Bottom of the lowest band, from local energies, in an orthorhombic lattice with space group Pnma

A particle in the infinite continuum has H = −∇² + V, where

V = C₁ + C₂ + C₃
C₁ = cos x cos z
C₂ = sin y sin z
C₃ = sin 2x sin z

The coordinates are the phases bᵢ·r of the cell's reciprocal basis, so ∇² = ∂x² + 1.5∂y² + 2∂z², with energies in units of ħ²b₁²/2m. Reciprocal vectors G = (h, j, l) have integer entries, and |G|² = h² + 1.5j² + 2l². Bound the least energy E₀, which is measured from V's mean.

Bounds are rounded outwards (lower ones down, upper ones up). Percentages come from the printed numbers.

Term by term V ≥ −(1×1 + 1×1 + 1×1) = −3, and subdividing the cell proves V ≥ v = −2.13. To improve on E₀ ≥ −2.13, write H = (∇ + ∇S)†·(∇ + ∇S) + ε, with S real and periodic. Here ε = V + ∇²S − |∇S|² is the local energy of exp(−S). The first term is nonnegative and annihilates exp(−S), so min ε ≤ E₀ ≤ max ε (Barta).

Build S from C₁, C₂ and C₃. Each symmetrized wave C below has −∇²C = tC, so its coefficient in ∇Cᵢ·∇Cⱼ is that in CᵢCⱼ times (tᵢ + tⱼ − t)/2.

wave | t | size at most
C₁ | 3 | 1
C₂ | 3.5 | 1
C₃ | 6 | 1
C₄ = cos 2x | 4 | 1
C₅ = sin 2x sin y | 5.5 | 1
C₆ = cos 2y | 6 | 1
C₇ = cos 2z | 8 | 1
C₈ = sin x sin 2z | 9 | 1
C₉ = cos x sin y sin 2z | 10.5 | 1
C₁₀ = cos 2x cos 2z | 12 | 1
C₁₁ = sin 2x sin y cos 2z | 13.5 | 1
C₁₂ = cos 2y cos 2z | 14 | 1
C₁₃ = cos 4x | 16 | 1
C₁₄ = sin 3x sin 2z | 17 | 1
C₁₅ = cos 4x cos 2z | 24 | 1

C₁² = 1/4 + (1/4) C₄ + (1/4) C₇ + (1/4) C₁₀, so |∇C₁|² = 3/4 + (1/4) C₄ − (1/4) C₇ − (3/4) C₁₀
C₁C₂ = (1/2) C₉, so ∇C₁·∇C₂ = −C₉
C₁C₃ = (1/4) C₈ + (1/4) C₁₄, so ∇C₁·∇C₃ = −C₁₄
C₂² = 1/4 − (1/4) C₆ − (1/4) C₇ + (1/4) C₁₂, so |∇C₂|² = 7/8 − (1/8) C₆ + (1/8) C₇ − (7/8) C₁₂
C₂C₃ = (1/2) C₅ − (1/2) C₁₁, so ∇C₂·∇C₃ = C₅ + C₁₁
C₃² = 1/4 − (1/4) C₇ − (1/4) C₁₃ + (1/4) C₁₅, so |∇C₃|² = 3/2 − (1/2) C₇ + (1/2) C₁₃ − (3/2) C₁₅

For S = s₁C₁ + s₂C₂ + s₃C₃, ε has mean −0.75 s₁² − 0.875 s₂² − 1.5 s₃², and its terms include C₁ times 1 − 3 s₁, C₂ times 1 − 3.5 s₂ and C₃ times 1 − 6 s₃.

The coefficients 1/3, 2/7 and 1/6 would make ∇²S cancel V. Tuned for a term-by-term estimate, S = 0.33 C₁ + 0.28 C₂ + 0.16 C₃ gives
ε = −0.188675 + 0.01 C₁ + 0.02 C₂ + 0.04 C₃ − 0.027225 C₄ − 0.0896 C₅ + 0.0098 C₆ + 0.030225 C₇ + 0.1848 C₉ + 0.081675 C₁₀ − 0.0896 C₁₁ + 0.0686 C₁₂ − 0.0128 C₁₃ + 0.1056 C₁₄ + 0.0384 C₁₅.
The waves add up to at most 0.8084 in size, so E₀ ≥ −0.998.

Tuned for the true minimum, S = 0.26 C₁ + 0.23 C₂ + 0.15 C₃ gives
ε = −0.1307375 + 0.22 C₁ + 0.195 C₂ + 0.1 C₃ − 0.0169 C₄ − 0.069 C₅ + 0.0066125 C₆ + 0.0215375 C₇ + 0.1196 C₉ + 0.0507 C₁₀ − 0.069 C₁₁ + 0.0462875 C₁₂ − 0.01125 C₁₃ + 0.078 C₁₄ + 0.03375 C₁₅.
At (0, π/2, 3π/2), ε ≈ −0.420, and subdivision proves −0.483 ≤ ε ≤ 0.35 everywhere.

Since min ε is concave in S, it can be maximized numerically, and then proved by subdivision. The listed waves join S in order of their terms' sizes in the last ε above. The shortfall is measured from the upper end of −0.19215 ≤ E₀ ≤ −0.19214, which Ritz's method and a Schur complement give in 557 fully symmetric functions (the ground state is positive, so it has that symmetry).

waves in S | rounded coefficients of C₁, C₂, C₃ | E₀ ≥ | relative shortfall | time
C₁, C₂ and C₃ | 0.27, 0.23, 0.16 | −0.477 | 148% | 60 ms
+ C₉, C₁₄ | 0.31, 0.25, 0.16 | −0.413 | 115% | 0.1 s
+ C₅, C₁₀, C₁₁ | 0.30, 0.27, 0.16 | −0.314 | 63% | 0.2 s
+ C₄, C₆, C₇, C₈, C₁₂, C₁₃, C₁₅ | 0.32, 0.28, 0.16 | −0.228 | 19% | 1.8 s
+ 15 more from the previous row's ε | 0.32, 0.28, 0.17 | −0.2017 | 5.0% | 1.1 s

Add one wave to C₁, C₂ and C₃ and optimize again, for six of the twelve others. C₅ with a rounded coefficient of −0.025 gives E₀ ≥ −0.380 (removing 34% of the shortfall), C₉ with 0.015 gives −0.418 (21%), C₁₁ with −0.0072 gives −0.458 (6.7%), C₁₂ with 0.0052 gives −0.463 (4.9%) and C₁₄ with 0.010 gives −0.425 (18%). C₁₀ removes little or nothing.

Second-order perturbation theory gives −1²×(1/4)/3 − 1²×(1/4)/3.5 − 1²×(1/4)/6 ≈ −0.1964, which is provably too low, by about 2.2% of |E₀|.